A metal ion with 8 nuclei, in a field

An electron spin 1/2 has H = 80 Sᶻ + Σ A S·I (model values, MHz) with 1 × ⁵⁹Co (I = 7/2, A = 15), 1 × ³¹P (I = 1/2, A = 10) and 6 × ³¹P (I = 1/2, A = −6). Bound the lowest energy E at M = Sᶻ + Σ Iᶻ = −9/2, 1/2 and 7/2.

Bounds are rounded outwards (lower ones down, upper ones up), and the pieces' minima and the coefficients in Hψ/ψ are rounded down. Gains and percentages come from the printed bounds.

A star of bonds has no sign problem, so by Perron–Frobenius each group's total spin K is maximal in the lowest state, K = (7/2, 1/2, 3). Give each a piece A S·K + βSᶻ − μm, with m = Sᶻ + Kᶻ. These sum to H − μM if Σβ = 80 + 2μ, and then E ≥ μM + the sum of their minima. Their lower Breit–Rabi levels are −A/4 − μm − ½√(A²(K+½)² + 2Aβm + β²), or AK/2 ± β/2 − μm in the stretched states m = ±(K+½). With μ = 0, β = (55, 25, 0) gives E ≥ −57.544 − 15.963 − 9.000 = −82.507 at every M.

Barta's bound is E ≥ min Hψ/ψ for any ψ > 0, with the off-diagonal elements made negative. View a group as 2K qubits with n up, and take ψ = Π zⁿ. To the diagonal energy, flip-flops add −Σ|A|z(2K − n)/2 with the electron up, and −Σ|A|n/(2z) with it down.

M = −9/2. The basis state Sᶻ = −1/2, Kᶻ = (−1/2, −1/2, −3) gives E ≤ −(80 − 15×1/2 − 10×1/2 + 6×3)/2 = −42.75. With μ = −7.5 the minima are:
  A = 15, β = 77.9, at m = −2: −3.75 − 15 − ½√(60² − 4674 + 77.9²) ≥ −54.086
  A = 10, β = 7.5, at m = −1 (stretched): 2.5 − 3.75 − 7.5 ≥ −8.750
  A = −6, β = −20.4, at m = −5/2: 1.5 − 18.75 − ½√(21² − 612 + 20.4²) ≥ −25.079
So E ≥ −54.086 − 8.750 − 25.079 + 33.75 = −54.165. With z = (1.31, 0.609, 0.185), Hψ/ψ is at least:
  electron up, Σn = 2: −54.9 + 17.325n₁ + 8.045n₂ − 2.445n₃, least at (0, 0, 2): −59.79
  electron down, Σn = 3: −20.25 − 13.226n₁ − 13.211n₂ − 13.217n₃, least at (3, 0, 0): −59.928
So E ≥ −59.928 by Barta. Diagonalizing 12 states certifies [−53.4355, −53.4354], with ⟨Kᶻ⟩ ≈ (−0.78, −0.38, −2.95).

M = 1/2. The basis state Sᶻ = −1/2, Kᶻ = (7/2, 1/2, −3) gives E ≤ −(80 + 15×7/2 + 10×1/2 + 6×3)/2 = −77.75. With μ = −4 the minima are:
  A = 15, β = 60, at m = 3: −3.75 + 12 − ½√(60² + 5400 + 60²) ≥ −47.875
  A = 10, β = 26, at m = 0: −2.5 − ½√(10² + 26²) ≥ −16.429
  A = −6, β = −14, at m = −7/2 (stretched): −9 + 7 − 14 ≥ −16.000
So E ≥ −47.875 − 16.429 − 16.000 − 2 = −82.304. With z = (2.1, 3.7, 1), Hψ/ψ is at least:
  electron up, Σn = 7: −126.5 + 23.25n₁ + 23.5n₂, least at (1, 0, 6): −103.25
  electron down, Σn = 8: −20.25 − 11.072n₁ − 6.352n₂, least at (7, 1, 0): −104.106
So E ≥ −104.106 by Barta. Diagonalizing 27 states certifies [−80.6553, −80.6552], with ⟨Kᶻ⟩ ≈ (3.46, 0.50, −2.98).

M = 7/2. The basis state Sᶻ = −1/2, Kᶻ = (7/2, 1/2, 0) gives E ≤ −(80 + 15×7/2 + 10×1/2)/2 = −68.75. With μ = 2.6 the minima are:
  A = 15, β = 30, at m = 3: −3.75 − 7.8 − ½√(60² + 2700 + 30²) ≥ −53.977
  A = 10, β = 19, at m = 0: −2.5 − ½√(10² + 19²) ≥ −13.236
  A = −6, β = 36.2, at m = 1/2: 1.5 − 1.3 − ½√(21² − 217.2 + 36.2²) ≥ −19.385
So E ≥ −53.977 − 13.236 − 19.385 + 9.1 = −77.498. With z = (3.8, 6.2, 13), Hψ/ψ is at least:
  electron up, Σn = 10: −444.25 + 36n₁ + 36n₂ + 36n₃, least at (7, 1, 2): −84.25
  electron down, Σn = 11: −20.25 − 9.474n₁ − 5.807n₂ + 2.769n₃, least at (7, 1, 3): −84.068
So E ≥ −84.25 by Barta. Diagonalizing 16 states certifies [−72.9456, −72.9455], with ⟨Kᶻ⟩ ≈ (3.43, 0.49, 0.04).

Each bound's distance from the upper end of E's enclosure, relative to that end's gain below the basis state. The last two bounds optimize a log ψ that is quadratic in the n's:
M | gain | pieces | Barta | quadratic, lower | quadratic, upper
−9/2 | 10.6854 | 6.8% | 61% | −53.4360 (<0.01%) | −53.4354 (<0.01%)
1/2 | 2.9052 | 57% | 807% | −80.80 (5.0%) | −80.6550 (<0.01%)
7/2 | 4.1955 | 109% | 269% | −73.97 (24%) | −72.9381 (0.18%)